Slowest relaxation of exchange of quanta between equally spaced levels

N particles react by
A + C ⇌ 2B, k = 18 forward, 2 back
A + D ⇌ B + C, k = 3 forward, 1 back
B + D ⇌ 2C, k = 2 forward, 6 back
at rates k·nn′/N, or k·n(n − 1)/N for like reactants. Bound the master equation's least nonzero decay rate Δ, over all compositions, as N → ∞.

All bounds are rounded outwards (lower ones down, upper ones up).

Write dp/dt = −Hp/N. Detailed balance holds at A:B:C:D = 1:3:1:1, so H is similar to a sum of positive terms hᵢⱼ, one for each pair of particles. It conserves n(B) + 2n(C) + 3n(D). Two particles: H = [[18,−4], [−18,4]] on AC,BB; H = [[3,−1], [−3,1]] on AD,BC; H = [[2,−12], [−2,12]] on BD,CC; and H = 0 on any other pair. So a pair term has norm 22.

Upper bounds. The fractions obey a′ = −18ac − 3ad + 2b² + bc, b′ = 36ac + 3ad − 4b² − bc − 2bd + 6c², c′ = −18ac + 3ad + 2b² − bc + 4bd − 12c², d′ = −3ad + bc − 2bd + 6c². Near an equilibrium, linear observables are eigenfunctions up to an error of order 1/√N, so each nonzero eigenvalue x of the linearized dynamics is at least Δ. Among the species present, its matrix is minus the Jacobian. For absent species it is instead minus the rate matrix of one such particle in that background, which counts as lost when a reaction leaves two of them. A search for equilibria with low x gave these examples. By composition A:B:C:D,
1:0:0:0 has [[0,0,0,0], [0,0,0,0], [0,0,18,0], [0,0,0,3]], x²(x − 3)(x − 18) = 0, so Δ ≤ 3.
0:0:0:1 has [[3,0,0,0], [0,2,0,0], [0,0,0,0], [0,0,0,0]], x²(x − 2)(x − 3) = 0, so Δ ≤ 2.
216:108:6:1 has [[111,−438,3780,648], [−219,872,−7740,−432], [105,−430,4140,−1080], [3,−4,−180,864]]/331, x²(109561x² − 1981697x + 4573590) = 0, so Δ ≤ 2.716.
1:3:1:1 has [[21,−13,15,3], [−39,27,−45,3], [15,−15,45,−15], [3,1,−15,9]]/6, x²(3x² − 51x + 160) = 0, so Δ ≤ (51 − √681)/6 ≤ 4.151.
1:6:4:8 has [[96,−28,12,3], [−168,68,−78,9], [48,−52,120,−27], [24,12,−54,15]]/19, x²(19x² − 299x + 1026) = 0, so Δ ≤ 5.056.

Lower bounds. H² sums products of pair terms that coincide (≥ 0), share one particle (T) or are disjoint (R ≥ 0). If T + tR ≥ κH for n particles and some fixed t, averaging over the n-subsets of N particles gives T + tR(n − 3)/(N − 3) ≥ κH(N − 2)/(n − 2). For large N the left side is at most H², so Δ ≥ κ/(n − 2). For n = 3, κ is the least generalized eigenvalue away from the zero mode. On the classes of connected states on which H acts:
AAC,ABB: H = [[36,−4], [−36,4]], T = [[648,−72], [−648,72]], κ = 18
AAD,ABC,BBB: H = [[6,−1,0], [−6,19,−12], [0,−18,12]], T = [[18,−21,12], [−126,183,−108], [108,−162,96]], κ² − 11κ + 6 = 0, κ = (11 − √97)/2
ABD,ACC,BBC: H = [[5,−12,−2], [−2,48,−4], [−3,−36,6]], T = [[15,−396,34], [−66,1512,−124], [51,−1116,90]], κ² − 31κ − 16 = 0, κ = (31 − 5√41)/2
ACD,BBD,BCC: H = [[21,−4,−2], [−18,8,−12], [−3,−4,14]], T = [[111,−20,−14], [−90,40,−60], [−21,−20,74]], (κ − 5)(2κ − 11) = 0, κ = 5
ADD,BCD,CCC: H = [[6,−1,0], [−6,3,−36], [0,−2,36]], T = [[18,−5,36], [−30,55,−900], [12,−50,864]], κ² − 27κ + 70 = 0, κ = (27 − √449)/2
BDD,CCD: H = [[4,−12], [−4,12]], T = [[8,−24], [−8,24]], κ = 2
That proves nothing.
For n = 4, t = 1, κ is the least generalized eigenvalue away from the zero mode. On the worst classes of connected states on which H acts:
AAAD,AABC,ABBB: H = [[9,−1,0], [−9,37,−12], [0,−36,12]], T + R = [[54,−42,12], [−378,1014,−324], [324,−972,312]], κ² − 32κ + 120 = 0, κ = 16 − 2√34
AABD,AACC,ABBC,BBBB: H = [[8,−12,−2,0], [−2,84,−4,0], [−6,−72,24,−24], [0,0,−18,24]], T + R = [[48,−792,−8,48], [−132,5616,−340,96], [−24,−6120,816,−624], [108,1296,−468,480]], 3κ³ − 272κ² + 4680κ − 5344 = 0, κ = 1.228
AACD,ABBD,ABCC,BBBC: H = [[42,−4,−2,0], [−36,11,−12,−3], [−6,−4,50,−12], [0,−3,−36,15]], T + R = [[1104,−116,−128,36], [−1044,166,−384,78], [−384,−128,2024,−504], [324,78,−1512,390]], 61κ³ − 4208κ² + 73424κ − 135088 = 0, κ = 2.080
AADD,ABCD,ACCC,BBBD,BBCC: H = [[12,−1,0,0,0], [−12,24,−36,−12,−4], [0,−2,90,0,−4], [0,−18,0,18,−12], [0,−3,−54,−6,20]], T + R = [[108,−32,36,12,4], [−384,448,−3384,−216,128], [24,−188,6696,48,−344], [216,−324,1296,264,−216], [36,96,−4644,−108,428]], 51κ⁴ − 5552κ³ + 147248κ² − 1400960κ + 4219904 = 0, κ = 5.907
ABDD,ACCD,BBCD,BCCC: H = [[10,−12,−2,0], [−4,51,−4,−3], [−6,−36,10,−36], [0,−3,−4,39]], T + R = [[80,−492,16,108], [−164,1830,−136,−114], [48,−1224,248,−1152], [36,−114,−128,1158]], 83κ³ − 5784κ² + 109920κ − 333232 = 0, κ = 3.721
ACDD,BBDD,BCCD,CCCC: H = [[24,−4,−2,0], [−18,12,−12,0], [−6,−8,16,−72], [0,0,−2,72]], T + R = [[240,−40,−24,144], [−180,112,−132,864], [−72,−88,304,−5328], [12,16,−148,4320]], 9κ³ − 712κ² + 10888κ − 46688 = 0, κ = 8.579
ADDD,BCDD,CCCD: H = [[9,−1,0], [−9,5,−36], [0,−4,36]], T + R = [[54,−10,36], [−90,118,−972], [36,−108,936]], κ² − 32κ + 152 = 0, κ = 16 − 2√26
BDDD,CCDD: H = [[6,−12], [−6,12]], T + R = [[24,−48], [−24,48]], κ = 4
So Δ ≥ 0.614.

Lower bounds on Δ as n grows. Knabe's version uses only the n-particle gap ε and the pair term's norm, and the other columns are κ/(n − 2):
n | largest matrix | gap ε of H ≥ | Knabe (ε − 22)/(n − 2) | t = 0 | t = 1 | t = 100 | seconds
3 | 3 | 6.242 | none | fails (≈ −0.51) | fails (≈ −0.51) | fails (≈ −0.51) | 0.01
4 | 5 | 8.887 | none | 0.595 | 0.614 | 0.644 | 0.06
5 | 6 | 11.41 | none | 1.08 | 1.13 | 1.25 | 0.09
7 | 10 | 16.77 | none | 1.71 | 1.78 | 1.89 | 0.1
10 | 18 | 24.87 | 0.358 | 2 | 2 | 2 | 0.2
15 | 36 | 38.42 | 1.26 | 2 | 2 | 2 | 0.6
25 | 91 | 60 | 38/23 | 2 | 2 | 2 | 7

So Δ = 2 exactly. A worst state (uncertified) at n = 25, t = 100 has mean composition ≈0:3:2:95%, against 0:0:0:100% for the best equilibrium above.